Certifying the spin gap of a 12-site piece of the triangular lattice in the attractive Hubbard model

The sites, with one orbital each, lie on a triangular grid:

   1       2   3
 4   5   6   7   8   9
  10      11  12

The 19 nearest-neighbour bonds are 2–3, 4–5–6–7–8–9, 11–12, 1–4, 1–5, 2–6, 2–7, 3–7, 3–8, 4–10, 5–10, 6–11, 7–11, 7–12 and 8–12. The Hamiltonian is H = −t Σ hᵢⱼ + U Σ nᵢ↑nᵢ↓, where hᵢⱼ = Σσ (c†ᵢσ cⱼσ + h.c.) hops along a bond. Here t = 1 and U = −4, so energies are in units of t.

For 10 electrons in this finite lattice model, E(S) is the lowest energy with total spin S. Which spin lies lowest, and by how much?

Bounds are rounded outwards (lower ones down, upper ones up). Gaps and percentages come from the rounded numbers.

The one-electron levels are −3.7282, −2.6441, −1.3034, −1, −0.1340, 0, 0.7905, 1, 1.3571, 1.5484, 1.8735 and 2.2401, so 10 free electrons close a shell below a gap of 0.1340. Site by site, the frontier orbitals are (0.10, −0.01, 0.28, 0.20, −0.18, −0.43, 0.15, −0.10, −0.73, 0.10, −0.01, 0.28) at −0.1340 and (0.71, 0, 0, 0, 0, 0, 0, 0, 0, −0.71, 0, 0) at 0. Lieb's theorem for attraction gives a singlet ground state, but not the size of the gap. The table has the first four of the six possible spins.

S | multiplets | free electrons | E(S) ≤ (Lanczos vector)
0 | 169,884 | −17.62 | −29.415
1 | 283,140 | −17.49 | −27.466
2 | 141,570 | −15.69 | −24.236
3 | 30,030 | −13.39 | −19.368

The trial states suggest Δ = E(1) − E(0) ≈ 1.949, but a positive lower bound on Δ needs a lower bound on E(1) above −29.415. We minimize ⟨H⟩ over moments for which ⟨A†B⟩ is a positive semidefinite matrix, and verify the dual solution in interval arithmetic. The sector enters as ⟨A†Z⟩ = 0 for Z = Σnᵢ − 10 and the total Sᶻ − S and S⁺, which annihilate a multiplet's top state. Moments are averaged over the four permutations of the sites that preserve H. Rung 0 draws A and B from 1, cᵢσ, nᵢ, nᵢ↑nᵢ↓, cᵢ↑cᵢ↓ and the spins Sᵢ, and each later rung adds a family, all together with adjoints, spin-rotated images and i ↔ j.

rung | added | moments | seconds | E(0) ≥ | E(1) ≥ | Δ ≥ | Δ ≤
0 | – | 295 and 538 | 0.3 | −37.620 | −33.486 | −4.071 | 10.154
1 | nᵢ↓cᵢ↑ on the 12 sites | 412 and 772 | 0.4 | −30.574 | −28.925 | 0.490 | 3.108
2 | c†ⱼ↓cᵢ↑cᵢ↓ on the 19 bonds | 1077 and 2096 | 5.1 | −30.416 | −28.571 | 0.844 | 2.950
3 | nᵢcⱼ↑ on the 19 bonds | 2147 and 4208 | 28 | −29.799 | −28.039 | 1.376 | 2.333

Rung 1 is the first to prove Δ > 0, and the last bracket is 49% as wide as the expected gap. For the other spins, rung 0 without the condition on S⁺ gives E(S) ≥ −27.695 for all S ≥ 2. So the ground state is a singlet, and these bounds put every other spin at least 1.376 higher. The differences of each rung's two lower bounds, 1.649, 1.845 and 1.760 from rung 1 on, are only estimates. At rung 2, a rotation-invariant mixture with only ⟨S²⟩ ≥ 2 has 1077 moments and gives E(1) ≥ −30.416, a loss of 1.845. Keeping Sᶻ = 1 but dropping the condition on S⁺ gives −28.571, with no loss at these digits.

Some uncertified moments at rung 3, beside the symmetry-averaged trial states', are:

moment | S = 0, optimum | S = 0, trial | S = 1, optimum | S = 1, trial
⟨Sᶻ₁⟩ | 0.000 | 0.000 | 0.108 | 0.190
⟨Sᶻ₂⟩ | 0.000 | 0.000 | 0.080 | 0.039
⟨Sᶻ₃⟩ | 0.000 | 0.000 | 0.084 | 0.053
⟨Sᶻ₄⟩ | 0.000 | 0.000 | 0.069 | 0.075
⟨Sᶻ₅⟩ | 0.000 | 0.000 | 0.074 | 0.073
⟨Sᶻ₆⟩ | 0.000 | 0.000 | 0.102 | 0.101
⟨Sᶻ₇⟩ | 0.000 | 0.000 | 0.048 | 0.029
⟨Sᶻ₈⟩ | 0.000 | 0.000 | 0.081 | 0.070
⟨h₁₄⟩ | 0.848 | 0.849 | 0.878 | 0.882
⟨h₁₅⟩ | 0.788 | 0.779 | 0.810 | 0.838
⟨h₂₃⟩ | 1.005 | 0.999 | 0.905 | 1.083
⟨h₂₆⟩ | 0.847 | 0.868 | 0.803 | 0.817
⟨h₂₇⟩ | 0.683 | 0.640 | 0.706 | 0.699
⟨h₃₇⟩ | 0.716 | 0.745 | 0.707 | 0.687
⟨h₃₈⟩ | 0.792 | 0.803 | 0.735 | 0.679
⟨h₄₅⟩ | 0.984 | 1.103 | 0.915 | 0.957
electrons per orbital at −1.0000 | 1.728 | 1.750 | 1.504 | 1.767
electrons per orbital at −0.1340 | 1.312 | 1.718 | 1.059 | 1.016
electrons per orbital at 0.0000 | 0.564 | 0.100 | 1.067 | 1.000
electrons per orbital at 0.7905 | 0.242 | 0.245 | 0.224 | 0.138

For other values of U the first rungs give these lower bounds on Δ.

U | E(0) ≤ | E(1) ≤ | difference | rung 1 | rung 2
−8 | −45.523 | −40.921 | 4.602 | 2.180 | 2.751
−2 | −22.899 | −21.899 | 1.000 | 0.464 | 0.615
1 | −15.719 | −15.731 | −0.012 | −0.126 | −0.102
2 | −14.246 | −14.259 | −0.013 | −0.391 | −0.331
4 | −12.046 | −12.050 | −0.004 | −0.986 | −0.882
8 | −9.643 | −9.637 | 0.006 | −1.634 | −1.503
16 | −7.842 | −7.835 | 0.007 | −1.884 | −1.767